Lehmann's bounds on two ¹A′ levels of BeHeH⁵⁺ (isosceles triangle with apex angle 90°, R = 2 bohr)

Two electrons move in the continuum around fixed nuclei: He and H are each a distance R from Be, at an angle of 90°, where R = 2. In atomic units Ĥ = h₁ + h₂ + 1/r₁₂, with h = −∇²/2 − 2/r_He − 4/r_Be − 1/r_H. Energies omit the nuclear repulsion, 4/2 + 8/2 + 2/2.828 ≈ 6.707. The point group is Cs, with He at (1.46, 0, 0), Be at (−0.50, −0.39, 0) and H at (−0.90, 1.57, 0). In the sector ¹A′ (totally symmetric), the levels are E₀ ≤ E₁ ≤ …, with each multiplet counted once. Enclose the lowest few together.

Energy bounds are rounded outwards (lower ones and ρ down, upper ones up), and certified gaps are rounded up. The height above E₀ and its percentage come from the printed bounds.

The states of h below −1.32 are counted by the eigenvalues above 1 of its Birman–Schwinger kernel. Expanding that in 1950 Sturmians, with a bound on the rest, shows that eigenvalue number 26 is at most 0.98, so there are only 25: 17×a′ + 8×a″. Gaussian orbitals |i⟩ approximate those, and 7×a′ + 2×a″ more allow for correlation. Bounds on their residuals prove h ≥ Σ eᵢ|i⟩⟨i| − 1.32(1 − P), where P projects on all 34. These are the main ones used below, with their radius about the centre of charge, their mean inverse distance from each kind of centre (which shows where they sit) and their e:

orbital | √⟨r²⟩ | ⟨1/r_He⟩ | ⟨1/r_Be⟩ | ⟨1/r_H⟩ | e
1a′ | 0.764 | 0.50 | 4.00 | 0.50 | −9.505
2a′ | 1.42 | 1.78 | 0.66 | 0.40 | −4.525
3a′ | 1.41 | 0.53 | 0.93 | 0.87 | −3.665
4a′ | 1.4 | 1.02 | 0.99 | 0.43 | −3.255
5a′ | 1.8 | 0.43 | 1.04 | 0.42 | −3.173
6a′ | 2.0 | 0.41 | 0.69 | 1.04 | −2.482
7a′ | 2.0 | 0.65 | 0.55 | 0.53 | −2.407

Without repulsion a configuration has its bare energy, the sum of its e. A state with an electron outside P is only known to lie above −9.505 − 1.32 = −10.825, a ceiling on every bound from these orbitals. Bazley's projection restores part of the repulsion: by Cauchy–Schwarz, 1/r₁₂ is at least the operator that is (Q r₁₂ Q)⁻¹ on a set Q of configurations and 0 elsewhere, so that replacement lowers every level.

Alone in Q, a configuration is lifted by 1/⟨r₁₂⟩, which is less than its true ⟨1/r₁₂⟩, while the others stay at their bare energies. The lowest few are:

sector | configuration | bare | ⟨r₁₂⟩ | bare + 1/⟨r₁₂⟩ | ⟨1/r₁₂⟩
¹A′ | (1a′)² | −9.505 − 9.505 = −19.010 | 0.5475 | −17.18 | 2.50
¹A′ | 1a′ 2a′ | −9.505 − 4.525 = −14.030 | 1.816 | −13.48 | 0.663
¹A′ | 1a′ 3a′ | −9.505 − 3.665 = −13.170 | 1.407 | −12.46 | 0.949
¹A′ | 1a′ 4a′ | −9.505 − 3.255 = −12.760 | 1.430 | −12.06 | 1.01
¹A′ | 1a′ 5a′ | −9.505 − 3.173 = −12.678 | 1.383 | −11.95 | 1.01
¹A′ | 1a′ 6a′ | −9.505 − 2.482 = −11.987 | 2.039 | −11.50 | 0.689
¹A′ | 1a′ 7a′ | −9.505 − 2.407 = −11.912 | 2.129 | −11.44 | 0.557

That projection supplies a ρ ≤ Eₙ. Take the lowest n Ritz functions ψ of K correlated Gaussians, with upper bounds λ and residuals r = (Ĥ − λ)ψ. If their matrix of (Ĥ − x)(Ĥ − ρ) has k negative eigenvalues, then at least k levels lie between x and ρ, so Eₙ₋ₖ > x. That is Lehmann's bound. Even with half its kinetic energy, h is certified to stay above −19.7. So with T the electrons' kinetic energy and any s > 0, Ĥ + c ≥ (T + s)/2 for c = 39.4 + s/2. Dividing the product by Ĥ + c gives a weighted bound, in which (ρ + c)μ takes the place of ‖r‖² when x is near λ, for a certified μ ≥ 2⟨r|(T + s)⁻¹|r⟩. For comparison, "one by one" estimates the gap from applying that to single functions from the top down, each taking as its ρ the better of the result for the level above and Bazley's bound on it.

¹A′ has 24·25/2 (a′⊗a′) + 10·11/2 (a″⊗a″) = 355 configurations. With Q made from the lowest orbitals:

orbitals | size of Q | E₀ ≥ | E₁ ≥ | E₂ ≥
1 | 1 | −17.184 | −14.030 | −13.170
2 | 3 | −17.176 | −13.475 | −13.170
3 | 6 | −17.165 | −13.473 | −12.760
4 | 7 | −17.163 | −13.473 | −12.760
6 | 16 | −17.123 | −13.451 | −12.447
9 | 31 | −17.112 | −13.448 | −12.424
13 | 55 | −17.108 | −13.442 | −12.411
25 | 189 | −17.092 | −13.440 | −12.405
29 | 255 | −17.077 | −13.433 | −12.395
34 | 355 | −16.884 | −13.425 | −12.367

Take n = 2, ρ = −12.367, s = 10 and c = 44.4. In brackets is each Ritz value's gap to its weighted lower bound, with both rounded outwards:

K | λ₀ | λ₁ | seconds
8 | −16.534 (1.955) | −13.292 (4.729) | 0.4
16 | −16.648 (0.289) | −13.370 (1.446) | 0.8
32 | −16.662 (0.043) | −13.397 (0.243) | 1.8
64 | −16.6645 (0.0044) | −13.401 (0.029) | 4.6
128 | −16.66472 (0.00039) | −13.4017 (0.0033) | 14
256 | −16.664743 (0.000057) | −13.40176 (0.00046) | 53

At K = 256, the certified gaps compare with the estimates from the matrix's diagonal alone:

level | ‖r‖²/(ρ − λ) | unweighted gap | μ(ρ + c)/(ρ − λ) | weighted gap | one by one
E₀ | 1.41/4.297743 ≈ 0.33 | 0.33 | 7.44×10⁻⁶·32.033/4.297743 ≈ 5.5×10⁻⁵ | 0.000057 | 7.1×10⁻⁵
E₁ | 1.15/1.03476 ≈ 1.1 | 1.2 | 1.44×10⁻⁵·32.033/1.03476 ≈ 0.00045 | 0.00046 | 0.00045

level | leading configurations (uncertified) | best enclosure | height above E₀
E₀ | (1a′)² 98% | [−16.664800, −16.664743] | —
E₁ | 1a′ 2a′ 97% | [−13.40222, −13.40176] | [3.262523, 3.263040] (±0.0079%)